Anticommuting sets for a multi-spin Ising model in a transverse field on an infinite decorated chain of four sites per cell

Each site has a spin ½ with Pauli matrices X, Y, Z, and a string is a product of these. H is the sum of h over all shifts of the site numbers by multiples of 4. Enclose the ground-state energy per cell, e₀, for
  (a) h = Z₁Z₅Z₆Z₈ − 2X₁ − 2X₂ − 2X₃ − 2X₄
  (b) h = −Z₁Z₅Z₆Z₈ − 4X₁ − 4X₂ − 4X₃ − 4X₄
  (c) h = 2Z₁Z₅Z₆Z₈ − X₁ − X₂ − 2X₃ − 3X₄
  (d) h = −2Z₁Z₅Z₆Z₈ − 3X₁ − 3X₂ − 3X₃ − 3X₄

Bounds are rounded outwards (lower ones down, upper ones up). Percentages come from the rounded numbers as printed.

(a) Giving each term its own lowest eigenvalue, e₀ ≥ −9. After averaging the state over shifts, a string and its shifts have the same mean. These terms anticommute:
  Z₁Z₅Z₆Z₈ with X₁, X₅, X₆, X₈
A sum Σ aP of mutually anticommuting strings squares to Σ a², so it is at least −√(Σ a²). Splitting the terms into such groups,
  −2X₈ + Z₁Z₅Z₆Z₈ ≥ −√(4 + 1) = −√5
  −2X₁ − 2X₂ − 2X₃ ≥ −6 (term by term)
and e₀ ≥ −6 − √5 ≥ −8.2361.

Putting a = ⟨P⟩ gives Σ⟨P⟩² ≤ 1 on any such set. These inequalities can be added with weights, even where the sets overlap. The weighted sets
  1 × {X₃}
  1 × {Z₁Z₅Z₆Z₈, X₁}
  1 × {Z₁Z₅Z₆Z₈, X₆}
  1 × {Z₁Z₅Z₆Z₈, X₈}
add up to 3⟨Z₁Z₅Z₆Z₈⟩² + ⟨X₁⟩² + ⟨X₂⟩² + ⟨X₃⟩² + ⟨X₄⟩² ≤ 4. By Cauchy–Schwarz, with each squared coupling divided by its coefficient in that sum,
  ⟨h⟩² ≤ 4·(1/3 + 4 + 4 + 4 + 4) = 196/3,
so e₀ ≥ −14√3/3 ≥ −8.0830.

For an upper bound, take the state with X₁ = X₂ = X₃ = X₄ = 1, repeated every four sites. Only products of the fixed strings have nonzero means, so ⟨Z₁Z₅Z₆Z₈⟩ = 0. This gives ⟨h⟩ = −2 − 2 − 2 − 2 = −8.

Hence −8.0830 ≤ e₀ ≤ −8, a gap of 1.0% of the trial energy's depth below the spectrum's mean (at 0). A ring of 12 sites gives −8.062 (uncertified).

(b) Term by term, e₀ ≥ −17. Grouping the terms,
  −4X₈ − Z₁Z₅Z₆Z₈ ≥ −√(16 + 1) = −√17
  −4X₁ − 4X₂ − 4X₃ ≥ −12 (term by term)
and e₀ ≥ −12 − √17 ≥ −16.1232.

The weighted sets
  1 × {X₃}
  1 × {Z₁Z₅Z₆Z₈, X₁}
  1 × {Z₁Z₅Z₆Z₈, X₆}
  1 × {Z₁Z₅Z₆Z₈, X₈}
add up to 3⟨Z₁Z₅Z₆Z₈⟩² + ⟨X₁⟩² + ⟨X₂⟩² + ⟨X₃⟩² + ⟨X₄⟩² ≤ 4. By Cauchy–Schwarz,
  ⟨h⟩² ≤ 4·(1/3 + 16 + 16 + 16 + 16) = 772/3,
so e₀ ≥ −16.0417.

For an upper bound, take the state with X₁ = X₂ = X₃ = X₄ = 1, repeated every four sites. Then ⟨Z₁Z₅Z₆Z₈⟩ = 0. This gives ⟨h⟩ = −4 − 4 − 4 − 4 = −16.

Hence −16.0417 ≤ e₀ ≤ −16, a gap of 0.26% of the trial energy's depth below the spectrum's mean (at 0). A ring of 12 sites gives −16.031.

(c) Term by term, e₀ ≥ −9. Grouping the terms,
  −3X₈ + 2Z₁Z₅Z₆Z₈ ≥ −√(9 + 4) = −√13
  −X₁ − X₂ − 2X₃ ≥ −4 (term by term)
and e₀ ≥ −4 − √13 ≥ −7.6056.

The weighted sets
  2 × {X₃}
  1 × {Z₁Z₅Z₆Z₈, X₁}
  1 × {Z₁Z₅Z₆Z₈, X₆}
  3 × {Z₁Z₅Z₆Z₈, X₈}
add up to 5⟨Z₁Z₅Z₆Z₈⟩² + ⟨X₁⟩² + ⟨X₂⟩² + 2⟨X₃⟩² + 3⟨X₄⟩² ≤ 7. By Cauchy–Schwarz,
  ⟨h⟩² ≤ 7·(4/5 + 1 + 1 + 4/2 + 9/3) = 273/5,
so e₀ ≥ −7.3892.

For an upper bound, start from the state with X₁ = X₂ = X₃ = X₄ = 1, repeated every four sites. With c = cos θ and s = sin θ, U = exp(iθG/2) has U†PU = cP + i·sPG if P anticommutes with G. Apply U, with all its repeats, for
  G = Z₁Z₅Z₆Y₈, c₁ = 24/25, s₁ = −7/25
Only products of the fixed strings have nonzero means in the starting state, so ⟨Z₁Z₅Z₆Z₈⟩ = s₁ = −7/25, ⟨X₁⟩ = c₁² = 576/625, ⟨X₂⟩ = ⟨X₄⟩ = c₁ = 24/25, ⟨X₃⟩ = 1. This gives ⟨h⟩ = 2·(−7/25) − 576/625 − 24/25 − 2 − 3·(24/25) = −7.3216.

Hence −7.3892 ≤ e₀ ≤ −7.3216, a gap of 0.92% of the trial energy's depth below the spectrum's mean (at 0). A ring of 12 sites gives −7.328.

(d) Term by term, e₀ ≥ −14. Grouping the terms,
  −3X₈ − 2Z₁Z₅Z₆Z₈ ≥ −√(9 + 4) = −√13
  −3X₁ − 3X₂ − 3X₃ ≥ −9 (term by term)
and e₀ ≥ −9 − √13 ≥ −12.6056.

The weighted sets
  1 × {X₃}
  1 × {Z₁Z₅Z₆Z₈, X₁}
  1 × {Z₁Z₅Z₆Z₈, X₆}
  1 × {Z₁Z₅Z₆Z₈, X₈}
add up to 3⟨Z₁Z₅Z₆Z₈⟩² + ⟨X₁⟩² + ⟨X₂⟩² + ⟨X₃⟩² + ⟨X₄⟩² ≤ 4. By Cauchy–Schwarz,
  ⟨h⟩² ≤ 4·(4/3 + 9 + 9 + 9 + 9) = 448/3,
so e₀ ≥ −8√21/3 ≥ −12.2203.

For an upper bound, start from the state with X₁ = X₂ = X₃ = X₄ = 1, repeated every four sites. Apply U, with all its repeats, for
  G = Z₁Z₅Z₆Y₈, c₁ = 40/41, s₁ = 9/41
Then ⟨Z₁Z₅Z₆Z₈⟩ = s₁ = 9/41, ⟨X₁⟩ = c₁² = 1600/1681, ⟨X₂⟩ = ⟨X₄⟩ = c₁ = 40/41, ⟨X₃⟩ = 1. This gives ⟨h⟩ = −2·(9/41) − 3·(1600/1681) − 3·(40/41) − 3 − 3·(40/41) ≤ −12.1481.

Hence −12.2203 ≤ e₀ ≤ −12.1481, a gap of 0.59% of the trial energy's depth below the spectrum's mean (at 0). A ring of 12 sites gives −12.166.